Extended Bose–Hubbard model on the chain at filling 1/2

Each site of the infinite chain holds any number of bosons, n = b†b. A site has 2 neighbours.
H = −Σ_⟨ij⟩ K_ij + (3/2) Σ_⟨ij⟩ n_i n_j + Σ u_i, with K_ij = b_i†b_j + h.c. and u = 4n(n − 1).
Bound e, the lowest energy per site at mean density ⟨n⟩ = 1/2.

Bounds and percentage ranges are rounded outwards (lower ends down, upper ends up). Gaps and other percentages come from the printed numbers.

Anderson's bound writes H as a sum of overlapping cluster Hamiltonians h, each at least its lowest level. Single bonds need no chemical potential here. Each h conserves N = Σ n, so small N can be diagonalized (levels at or near the minimum are rounded down, to certified floors). For the tail of large N, h is bounded by a sum of one-site floors, since ±K_ij ≤ n_i + n_j, and n_i n_j ≥ 0.
A bond has h = −K₁₂ + (3/2)n₁n₂ + ½(u₁ + u₂). On |1, 1⟩, |2, 0⟩ (symmetrized) it is [3/2, −2; −2, 4]. For N = 0…2 the lowest levels are 0, −1.0001, 0.392. For whole n the floor is 2n² − 3n ≥ 3n − 4 on each end, so h ≥ 3N − 8, which is at least 1 from N = 3 on. So e ≥ −1.0001 ≥ −1.001.

For the star of bonds around a site, let h be 0.56u − 0.31n at the centre, plus the mean of 0.44u − 0.33n − K + 1.5n n_centre over its 2 neighbours. For N = 0…4 the lowest levels are 0, −0.948, −0.9498, −0.161, 1.626. For whole n the floor is 2.24n² − 3.55n ≥ 2n − 3.31 on the centre and 0.88n² − 1.545n ≥ 2n − 3.57 on each of 2 tips, so h ≥ 2N − 10.45, which is at least −0.45 from N = 5 on. The stars add up to H with u replaced by u − 0.64n, so e ≥ 0.32 − 0.9498 ≥ −0.630.

Trial states bound e from above. The best Gutzwiller product of one-site states that was found has probabilities P(0), P(1), … ≈ 0.515, 0.471, 0.014, <0.001, … with |⟨b⟩| = 0.61. From its unrounded amplitudes, on-site energy 0.119, neighbours' interaction 0.375 and hopping −0.747 give e ≤ −0.253. Products of clusters of 2 sites, holding 1/2 of the bonds, give −0.380. Matrix-product states of bond dimension 2, 4, 8 and 12 give −0.498, −0.521, −0.525 and −0.525.

In the table, a cluster's bonds first have equal weights within a class, each with its share of its ends. Then each u, n, K_ij and n_i n_j gets its own weight. The chemical potential is optimized for every entry. Sectors up to the listed N are certified one by one, on symmetric states, which hold the lowest level by Perron–Frobenius. An asterisk means that the tail's floor is reached, so a higher N could do better. Gaps from the reweighted bounds to −0.525 are relative to T = 0.788, the size of the hopping energy in the matrix-product state.
clusters | sites | N ≤ | states in the largest sector | e ≥ (equal) | e ≥ (reweighted) | gap | seconds
bonds | 2 | 24 | 13 | −1.001 | −1.001 | 60% | 0.09
stars | 3 | 5 | 12 | −0.630 | −0.630 | 13% | 0.09
4 consecutive sites | 4 | 8 | 85 | −0.673 | −0.621 | 12% | 0.2
5 consecutive sites | 5 | 8 | 255 | −0.592 | −0.569 | 5.6% | 0.3
6 consecutive sites | 6 | 11 | 2184 | −0.611 | −0.567* | 5.3% | 1
7 consecutive sites | 7 | 12 | 9324 | −0.574 | −0.550 | 3.2% | 3
8 consecutive sites | 8 | 17 | 173052 | −0.586 | −0.549 | 3.0% | 110
9 consecutive sites | 9 | 13 | 101850 | −0.565 | −0.543* | 2.3% | 39

For the 9 consecutive sites, leaving the weights of n, of u or of the bonds unoptimized gives −0.544, −0.548 or −0.563. With all weights free, also making equivalent sites agree on every P(n) up to n = 4 gives −0.542. Thus −0.542 ≤ e ≤ −0.525, and the Gutzwiller bound is too high by 34% to 37% of T.

With the hopping scaled by s, using reweighted 7 consecutive sites:
s | e ≥ | Gutzwiller e ≤ | its largest |⟨b⟩|
1/4 | −0.046 | 0.001 | 0
1/2 | −0.180 | 0.001 | 0
3/4 | −0.355 | −0.073 | 0.59
5/4 | −0.756 | −0.446 | 0.63
3/2 | −0.969 (limited by the tail) | −0.648 | 0.64
2 | −1.412 | −1.074 | 0.66
As e is concave in s, the true hopping energy at s = 1 is at least (−1.412 + 0.525)/1 = −0.887 and at most (−0.525 + 0.18)/0.5 = −0.69.